Borromean windows of AABB and its parts, in soft-core wells

Particles move in the three-dimensional continuum at zero total momentum, with H = Σkᵢpᵢ² + gΣxᵢⱼ v(rᵢⱼ), p = −i∇ and v(r) = 1.5 exp(−(r/0.7)²) − exp(−r²). Here k = ħ²/2m is 1/5 for A and 1 for B, and x is 0 for AA, 1 for AB and 0 for BB. Like particles are bosons. For AAB, ABB and AABB, numbered as written, bound the critical g above which H has negative spectrum. Which can be bound while none of their parts is?

Bounds are rounded outwards (lower ones down, upper ones up), which can only narrow a proved window. The table's ratios come from the printed bounds, and are also rounded outwards.

Counting nodes at zero energy shows that p² + gv first binds at g₀ ∈ [7.2314, 7.2315]. So a pair binds at g₀(kᵢ + kⱼ)/x, which is in [8.677, 8.678] for AB.
If the kinetic energy T is at least Σaᵢⱼpᵢⱼ², with each pᵢⱼ conjugate to rᵢⱼ, then H ≥ 0 for g ≤ g₀ min(a/x). The naive shares (kᵢ + kⱼ)/(number of bodies − 1) drop each pair's overall motion, and Hall and Post's (kᵢ + kⱼ)(mᵢ + mⱼ)/Σm do not. Better still, take a simplex with squared edges Dᵢⱼ, put (Dⱼₗ − Dᵢₗ)/2Dᵢⱼ of each spectator's pₗ into pᵢⱼ, match T whenever pᵢ = −pⱼ and the rest vanish, and tune D until a is nearly proportional to x. Shares and their equations are exact rationals, used unrounded, and decimals of a/x are rounded down. In the other direction, a trial state has negative energy above g = ⟨T⟩/⟨−Σxv⟩.

AAB. For AB, the naive a/x = 3/5 gives 4.338, and Hall and Post's 0.6545 gives 4.732. Edges D₁₂ = 24 and D₁₃ = 26 give p₁₂ = (p₁ − p₂)/2 and p₁₃ = (p₁ − p₃)/2 + (1/26)p₂. Matching needs
a₁₂ + 0.4260 a₁₃ ≈ 0.4
(1/4) a₁₂ + 1.2899 a₁₃ ≈ 1.2
so T = 0.004 p₁₂² + 0.9295 (p₁₃² + p₂₃²). Now a/x ≥ 0.9295, and nothing binds up to 6.721.

ABB. For AB, the naive a/x = 3/5 gives 4.338, and Hall and Post's 36/35 gives 7.438. Edges D₁₂ = 35 and D₂₃ = 64 give p₁₂ = (p₁ − p₂)/2 + (29/70)p₃ and p₂₃ = (p₂ − p₃)/2. Matching needs
(1234/1225) a₁₂ + (1/4) a₂₃ = 6/5
(2048/1225) a₁₂ + a₂₃ = 2
so T = (1715/1444) (p₁₂² + p₁₃²) + (26/1805) p₂₃². Now a/x ≥ 1.187, and nothing binds up to 8.583.

AABB. For AB, the naive a/x = 2/5 gives 2.892, and Hall and Post's 3/5 gives 4.338. Edges D₁₂ = 54, D₁₃ = 77 and D₃₄ = 121 give p₁₂ = (p₁ − p₂)/2, p₁₃ = (p₁ − p₃)/2 + (23/154)p₂ + (2/7)p₄ and p₃₄ = (p₃ − p₄)/2. Matching needs
a₁₂ + 0.4918 a₁₃ ≈ 0.4
(1/4) a₁₂ + 1.4862 a₁₃ + (1/4) a₃₄ ≈ 1.2
(121/49) a₁₃ + a₃₄ = 2
so T ≈ 0.004364 p₁₂² + 0.8044 (p₁₃² + p₁₄² + p₂₃² + p₂₄²) + 0.01355 p₃₄². Now a/x ≥ 0.8044, and nothing binds up to 5.816.

Sums of correlated Gaussians (their number and time in brackets) give upper bounds. A cluster also has negative spectrum once any part of it does, which gives the better upper bound 8.678 for ABB (from AB). The last column is the critical g relative to the g at which one of the cluster's pairs first binds, so it is at most 1.
cluster | critical g ≥ | ≤, small basis | ≤, large basis | ratio
AAB | 6.721 | 7.877 (8, 0.1 s) | 7.815 (32, 1 s) | [0.774, 0.901]
ABB | 8.583 | 8.724 (8, 0.1 s) | 8.686 (32, 1 s) | [0.989, 1.000]
AABB | 5.816 | 7.088 (10, 0.2 s) | 7.058 (48, 6.5 s) | [0.670, 0.814]
AAB is bound with no bound part for 7.815 < g ≤ 8.677. For ABB no window below the pair's 8.677 is proved. AABB has negative spectrum before any pair does, but AAB is only excluded up to 6.721, so which of them binds first is undecided.